XY star of seven spins with a mode that stretches one bond and shortens another

With Pauli matrices X, Y, Z, and no cut-off on the quanta, whose energy is the unit,
H = h + a†a + gV(a + a†), g = 0.8,
h = 0.25(Z₁ + Z₂ + Z₃ + Z₄ + Z₅ + Z₆ + Z₇) + X₁X₂ + Y₁Y₂ + X₁X₃ + Y₁Y₃ + X₁X₄ + Y₁Y₄ + X₁X₅ + Y₁Y₅ + X₁X₆ + Y₁Y₆ + X₁X₇ + Y₁Y₇,
V = X₁X₃ + Y₁Y₃ − X₁X₄ − Y₁Y₄.
Enclose the lowest energy E.

Bounds are rounded outwards (lower ones down, upper ones up). Gaps come from the printed numbers.

h has the lowest level −7.178. With |A|² = A†A, dropping |a + gV|² leaves h − 0.64V² ≥ −10.269, where
V² = 4 − 2(Z₁Z₃ + Z₁Z₄ + X₃X₄ + Y₃Y₄).
The bound ignores the commutators
C = [h, V] = 2i(Z₁X₂Y₃ − Z₁Y₂X₃ − Z₁X₂Y₄ + Z₁Y₂X₄ − Z₁X₃Y₅ + Z₁Y₃X₅ − Z₁X₃Y₆ + Z₁Y₃X₆ − Z₁X₃Y₇ + Z₁Y₃X₇ + Z₁X₄Y₅ − Z₁Y₄X₅ + Z₁X₄Y₆ − Z₁Y₄X₆ + Z₁X₄Y₇ − Z₁Y₄X₇) − 4i(Z₁X₃Y₄ − Z₁Y₃X₄),
D = [V, C] = −8(X₁X₂ + Y₁Y₂ + X₁X₃ + Y₁Y₃ + X₁X₄ + Y₁Y₄ + X₁X₅ + Y₁Y₅ + X₁X₆ + Y₁Y₆ + X₁X₇ + Y₁Y₇) + 8(X₁X₂Y₃Y₄ + Y₁Y₂X₃X₄ + X₁Y₃Y₄X₅ + Y₁X₃X₄Y₅ + X₁Y₃Y₄X₆ + Y₁X₃X₄Y₆ + X₁Y₃Y₄X₇ + Y₁X₃X₄Y₇) − 4(X₁Y₂X₃Y₄ + X₁Y₂Y₃X₄ + Y₁X₂X₃Y₄ + Y₁X₂Y₃X₄ + X₁X₃Y₄Y₅ + X₁Y₃X₄Y₅ + Y₁X₃Y₄X₅ + Y₁Y₃X₄X₅ + X₁X₃Y₄Y₆ + X₁Y₃X₄Y₆ + Y₁X₃Y₄X₆ + Y₁Y₃X₄X₆ + X₁X₃Y₄Y₇ + X₁Y₃X₄Y₇ + Y₁X₃Y₄X₇ + Y₁Y₃X₄X₇),
C†C = 96 + 16(X₂X₃ + Y₂Y₃ + X₂X₄ + Y₂Y₄ + X₂X₅ + Y₂Y₅ + X₂X₆ + Y₂Y₆ + X₂X₇ + Y₂Y₇ + X₃X₅ + Y₃Y₅ + X₃X₆ + Y₃Y₆ + X₃X₇ + Y₃Y₇ + X₄X₅ + Y₄Y₅ + X₄X₆ + Y₄Y₆ + X₄X₇ + Y₄Y₇ + X₅X₆ + Y₅Y₆ + X₅X₇ + Y₅Y₇ + X₆X₇ + Y₆Y₇) − 8(Z₂Z₃ + Z₂Z₄ + Z₃Z₅ + Z₃Z₆ + Z₃Z₇ + Z₄Z₅ + Z₄Z₆ + Z₄Z₇) − 32(X₃X₄ + Y₃Y₄ + Z₃Z₄) + 8(X₂X₃Y₄Y₅ + X₂Y₃X₄Y₅ + Y₂X₃Y₄X₅ + Y₂Y₃X₄X₅ + X₂X₃Y₄Y₆ + X₂Y₃X₄Y₆ + Y₂X₃Y₄X₆ + Y₂Y₃X₄X₆ + X₂X₃Y₄Y₇ + X₂Y₃X₄Y₇ + Y₂X₃Y₄X₇ + Y₂Y₃X₄X₇ + X₃Y₄X₅Y₆ + X₃Y₄Y₅X₆ + Y₃X₄X₅Y₆ + Y₃X₄Y₅X₆ + X₃Y₄X₅Y₇ + X₃Y₄Y₅X₇ + Y₃X₄X₅Y₇ + Y₃X₄Y₅X₇ + X₃Y₄X₆Y₇ + X₃Y₄Y₆X₇ + Y₃X₄X₆Y₇ + Y₃X₄Y₆X₇) − 16(X₂Y₃Y₄X₅ + Y₂X₃X₄Y₅ + X₂Y₃Y₄X₆ + Y₂X₃X₄Y₆ + X₂Y₃Y₄X₇ + Y₂X₃X₄Y₇ + X₃X₄Y₅Y₆ + Y₃Y₄X₅X₆ + X₃X₄Y₅Y₇ + Y₃Y₄X₅X₇ + X₃X₄Y₆Y₇ + Y₃Y₄X₆X₇).

Eigenstates have ⟨[H, Va]⟩ = ⟨(C − V)a − gV²⟩ = 0. Adding cg times this and its adjoint turns the square into |a + g(1 − c)V − gcC|², and leaves h − g²[(1 + c²)V² − c(1 − c)D + c²C†C]. Its lowest level, a lower bound on E for any c, is at least −9.800 at c = 0.01, −9.395 at 0.02, −9.174 at 0.03, −9.464 at 0.05 and −11.384 at 0.1 (near the best of eleven values tried, 70 ms in all). For c = 0.03 the operator is
h − 0.640576V² + 0.018624D − 0.000576C†C.

The adiabatic bound works with the coordinate q = (a + a†)/2 instead. The zero-point energy of an oscillator of frequency κ gives a†a ≥ (1 − κ²)q² − (1 − κ)/2, and what is left can be minimized at each q. The lowest level of h + 1.6qV is concave in q, so it lies above its chords, and its slope is at most 4.64 in size. At q = 0, ±0.4, …, ±2.8 it is at least −7.179, −7.297, −8.133, −9.612, −11.229, −12.89, −14.582, −16.295. With κ = 0.05 the worst piece is −4.43 − 4.23q + 0.9975q² − 0.475, at q ≈ 2.120, so E ≥ −9.390. A finer and wider grid gives −9.387 at κ = 0.05, and a coherent state at q = 2.1 gives E ≤ −8.900.

Ritz gives −7.351 with 1 quantum, −7.564 with 2, −8.196 with 4, −8.823 with 8 and −8.921901 with 16. From below, E ≥ x if every 128×128 pivot Fₙ = h + n − x − (n + 1)g²VFₙ₊₁⁻¹V is positive, where a completed square shows Fₙ ≥ n/2 for large n. With that and Ritz at 37 quanta, E is in [−8.9219618, −8.9219617] (0.9 s). Relative to the shift from h's level (≈ 1.74) the gaps are 77% (square), 14% (commutator) and 27% (adiabatic).

uncertified means | h | V² | D | C†C
lowest level at c = 0 | −5.15 | 8.00 | 78.38 | 416.00
at c = 0.03 | −5.46 | 5.99 | 10.77 | 125.29
Ritz state, with ⟨a†a⟩ ≈ 4.4 | −4.48 | 7.51 | 24.42 | 254.22

As g varies, with the lower bounds on the left:
g | square | commutator (c) | adiabatic (κ) | E | coherent state
0.2 | −7.278 | −7.203 (0.05) | −7.209 (0.94) | [−7.187, −7.186] | −7.178
0.4 | −7.609 | −7.298 (0.1) | −7.304 (0.75) | [−7.214, −7.213] | −7.178
0.6 | −8.388 | −7.770 (0.05) | −7.579 (0.2) | [−7.334, −7.333] | −7.178
0.8 | −10.269 | −9.174 (0.03) | −9.387 (0.05) | [−8.922, −8.921] | −8.900
1.2 | −16.669 | −15.103 (0.02) | −15.320 (0) | [−14.829, −14.828] | −14.816
1.6 | −25.629 | −23.751 (0.01) | −24.048 (0) | [−23.552, −23.551] | −23.547